25 particles with the Yukawa repulsion exp(−2r)/r in a periodic 3D cell

25 identical classical particles lie in a periodic cell of volume 25, which is a cube. They and their images interact by v(r) = exp(−2r)/r. Enclose e₀, the least value of the energy per particle e.

Bounds are rounded outwards (lower ones down, upper ones up). Gaps come from the printed bounds.

The edges are 2.924, 2.924, 2.924, and the wave exp(2πik·x) with indices (n₁ n₂ n₃) has k² = q/8.55, where q = n₁² + n₂² + n₃². Take Ewald's split v = s + w with s = ∫ exp(−τr²) exp(−1/τ) dτ/√(πτ) over τ > π, and let a hat denote the Fourier transform. Then e = b + ½ Σ s(r) + ½ Σ m ŵ(k). The first sum is over a particle's partners and images, averaged over particles, and the second over k ≠ 0, with m = |Σ exp(2πik·x)|²/625. The constant is b = [ŵ(0) − w(0)]/2 = 0.84012. Both sums are nonnegative, so e₀ ≥ 0.8401.

A Bravais lattice fits if its reciprocal basis has integer indices with determinant ±25. The best found are:
basis | q | first three r (partners) | ½ Σ s | ½ Σ m ŵ | e, at most
(2 −1 −2) (1 0 3) (0 3 −1) | 9, 10, 10 | 1.006 (2), 1.103 (2), 1.116 (2) | 0.02256 | 0.02177 | 0.8845
(2 2 1) (1 2 −2) (3 −1 −1) | 9, 9, 11 | 0.943 (2), 1.11 (4), 1.227 (2) | 0.0260 | 0.0239 | 0.8901
(1 2 1) (3 −1 1) (2 −1 −3) | 6, 11, 14 | 0.921 (2), 1.013 (2), 1.026 (2) | 0.0355 | 0.0390 | 0.9147
(2 −1 −1) (1 0 3) (1 3 −1) | 6, 10, 11 | 0.898 (2), 0.95 (2), 1.175 (2) | 0.0395 | 0.0410 | 0.9207
None of 304 numerical descents beats the first.

Following Delsarte and Yudin, move a function g(x) = Σ g_k cos(2πk·x)/25 from the first sum to the second. Both stay nonnegative if g lies below s summed over images and g_k ≥ −ŵ(k), and the bound rises by [g₀ − g(0)]/2. Linear programs find g, and Taylor bounds on boxes prove the inequality. Gaps are relative to the 0.0444 between b and the upper bound. Unused waves have g_k = 0, so their ½ Σ m ŵ is dropped, which is listed for the best trial on the same scale. The relaxed (dual) optimum can give an unused wave an impossible m ≤ −0.002, and the first with k² < 5.5 is named.
q up to | waves | lower bound | gap | dropped | violated | seconds
3 | 26 | 0.8456 | 88% | 49% | m(2 0 0) = −0.69 | 0.2
6 | 80 | 0.8584 | 59% | 49% | m(2 2 0) = −0.16 | 0.4
10 | 146 | 0.8614 | 52% | 12% | m(3 2 2) = −0.092 | 0.4
20 | 388 | 0.8786 | 13% | 0.12% | m(3 3 2) = −0.093 | 0.7
30 | 738 | 0.8794 | 11% | under 0.1% | m(5 2 2) = −0.071 | 1.4
41 | 1140 | 0.8794 | 11% | under 0.1% | m(5 4 1) = −0.022 | 2.2
So 0.8794 ≤ e₀ ≤ 0.8845.

Some waves of the best certificate, with m averaged over those related by symmetry (uncertified; 0 means zero within the solvers' tolerance):
indices | number | q | k | ŵ | ŵ + g_k | m, relaxed | m, trial
(1 0 0) | 6 | 1 | 0.342 | 0.735 | 0.751 | 0 | 0
(1 1 0) | 12 | 2 | 0.484 | 0.331 | 0.334 | 0 | 0
(1 1 1) | 8 | 3 | 0.592 | 0.170 | 0.164 | 0 | 0
(2 0 0) | 6 | 4 | 0.684 | 0.0936 | 0.0811 | 0 | 0
(2 1 0) | 24 | 5 | 0.765 | 0.0537 | 0.0410 | 0 | 0
(2 1 1) | 24 | 6 | 0.838 | 0.0318 | 0.0192 | 0 | 0
(2 2 0) | 12 | 8 | 0.967 | 0.0118 | 0.0023 | 0 | 0
(2 2 1) | 24 | 9 | 1.026 | 0.00735 | 0 | 0.038 | 0.083
(3 0 0) | 6 | 9 | 1.026 | 0.00735 | 0 | 0.015 | 0
(3 1 0) | 24 | 10 | 1.081 | 0.00462 | 0 | 0.075 | 0.17
(3 1 1) | 24 | 11 | 1.134 | 0.00293 | 0 | 0.21 | 0.083
(2 2 2) | 8 | 12 | 1.185 | 0.00187 | 0 | 0.36 | 0
(3 2 0) | 24 | 13 | 1.233 | 0.00120 | 0 | 0.10 | 0.083
(3 2 1) | 48 | 14 | 1.280 | 0.000777 | 0 | 0.0029 | 0.042
(3 2 2) | 24 | 17 | 1.410 | 0.000215 | 0.00062 | 0 | 0.083
Over all waves, and from unrounded values, the trial's ½ Σ (ŵ + g_k) m is 15% of the gap, with 12% from (3 2 2), and its pairs' s − g is the rest.

The infinite fcc crystal has e = 0.8802. That lies within the enclosure, so no frustration is proved.